Lowest level of a dodecomino with hard, attractive and free walls

· · A B C D
E F G H I ·
J K · · · ·
L · · · · ·

In the union of these 12 unit squares, a particle has the energy ∫|∇ψ|² + ∮αψ², so that ∂ψ/∂n + αψ = 0 on the boundary. Here α = 0 (free, or Neumann) along the top of EF; α = −1 along the bottom of GHI and the top of ABCD; and α = ∞ (hard, ψ = 0) on every other wall. Bound the lowest eigenvalue λ, in the continuum, and decide its sign. Also bound s = ∫ψ² over the walls with α = −1, for the normalized ground state.

Bounds are rounded outwards (lower ones down, upper ones up). Gaps and the bounds on s come from the printed numbers.

Along a straight run of squares, the energy per unit probability is at least the lowest level of an interval with the same length and end coefficients.

direction | runs | length | α at the ends | level ≥
along x | ABCD | 4 | ∞, ∞ | 0.616
along x | EFGHI | 5 | ∞, ∞ | 0.394
along x | JK | 2 | ∞, ∞ | 2.467
along x | L | 1 | ∞, ∞ | 9.869
along y | AG, BH, CI | 2 | −1, −1 | −1.440
along y | D | 1 | −1, ∞ | 0
along y | EJL | 3 | 0, ∞ | 0.274
along y | FK | 2 | 0, ∞ | 0.616

No square's two runs are cheaper than G's, so slicing gives λ ≥ −1.046.

From above, try a piecewise bilinear ψ with these corner values:

 ·  ·  0 12 15 10  0
 0  0  0  6  7  0  0
 0  0  0 10 10  0  ·
 0  0  0  ·  ·  ·  ·
 0  0  ·  ·  ·  ·  ·

Summed over A to L, ∫|∇ψ|² = (576 + 322 + 706 + 400 + 0 + 0 + 424 + 76 + 456 + 0 + 0 + 0)/6 = 1480/3 and ∫ψ² = (1008 + 3760 + 2656 + 400 + 0 + 0 + 784 + 2488 + 876 + 0 + 0 + 0)/36 = 2993/9. The integral of ψ² is 1768/3 where α = −1. So λ ≤ −864/2993 ≤ −0.2886.

Hersch's method gives each shared edge its own number p, and adds p∫ψ² over that edge to the energy on one side and −p∫ψ² on the other, which changes nothing in total. Each square then separates into intervals with these Robin coefficients at their ends (α at walls), and λ is at least the lowest square's level. The table gives each interval's two coefficients and its ground state, with rounded constants and coordinates measured within the square, and adds up the exact levels, each rounded down.

square | x ends: ground state | y ends: ground state | level ≥
A | (∞, −0.59): sin(1.06x) | (−0.49, −1): cosh(1.34y − 0.38) | 1.133 − 1.804 = −0.671
B | (0.59, 0.25): cos(0.873x − 0.59) | (0.01, −1): cosh(1.20y + 0.0084) | 0.762 − 1.434 = −0.672
C | (−0.25, 1.21): sin(0.703(1−x) + 0.53) | (0.54, −1): cosh(1.08y + 0.55) | 0.493 − 1.167 = −0.674
D | (−1.21, ∞): sinh(0.811(1−x)) | (∞, −1): y | −0.658
E | (∞, −1.34): sinh(1.05x) | (0.53, 0): cos(0.670(1−y)) | −1.093 + 0.448 = −0.645
F | (1.34, −1.38): cosh(1.38x + 2.1) | (2.33, 0): cos(1.12(1−y)) | −1.912 + 1.258 = −0.654
G | (1.38, −0.28): sin(0.719x + 0.48) | (−1, 0.49): cosh(1.09(1−y) + 0.48) | 0.517 − 1.188 = −0.671
H | (0.28, 0.57): cos(0.882x − 0.31) | (−1, −0.01): cosh(1.20(1−y) − 0.0083) | 0.777 − 1.446 = −0.669
I | (−0.57, ∞): sin(1.09(1−x)) | (−1, −0.54): cosh(1.36(1−y) − 0.42) | 1.184 − 1.850 = −0.666
J | (∞, −1.36): sinh(1.08x) | (3.25, −0.53): sin(0.717y + 0.22) | −1.161 + 0.514 = −0.647
K | (1.36, ∞): sin(2.14(1−x)) | (∞, −2.33): sinh(2.28y) | 4.568 − 5.208 = −0.640
L | (∞, ∞): sin(πx) | (∞, −3.25): sinh(3.24y) | 9.869 − 10.498 = −0.629

Hence λ ≥ −0.674, set by C. Subdividing tightens this. Each row below uses the optimal p on its grid for the lower bound, and Rayleigh–Ritz with piecewise biquadratic functions for the upper one. The best trial state's kinetic energy is 1.46. Graded parts grow as 1:3:5:… from both ends.

parts per side | numbers p | functions | lower | upper | gap/kinetic energy | time
1 | 14 | 44 | −0.670 | −0.543 | 8.7% | 7 ms
2 equal | 76 | 186 | −0.630 | −0.555 | 5.1% | 20 ms
4 graded | 344 | 758 | −0.599 | −0.567 | 2.2% | 40 ms
8 graded | 1456 | 3054 | −0.585 | −0.571 | 0.96% | 0.1 s
16 graded | 5984 | 12254 | −0.5787 | −0.5736 | 0.35% | 0.6 s

The attraction pulls λ below zero, which the bilinear trial state is the first to prove.

If α = −1 is changed to β, the old ground state shows that the new level is at most −0.5736 + (β + 1)s.

β | lower | upper | hence
−1.5 | −1.7934 | −1.7876 | s ≤ 2.44
−1.1 | −0.7910 | −0.7839 | s ≤ 2.18
−0.9 | −0.3844 | −0.3766 | s ≥ 1.89
−0.5 | 0.2742 | 0.2834 | s ≥ 1.69

The best biquadratic trial state has s = 2.03, with 59.3% along the top of ABCD and 40.7% along the bottom of GHI.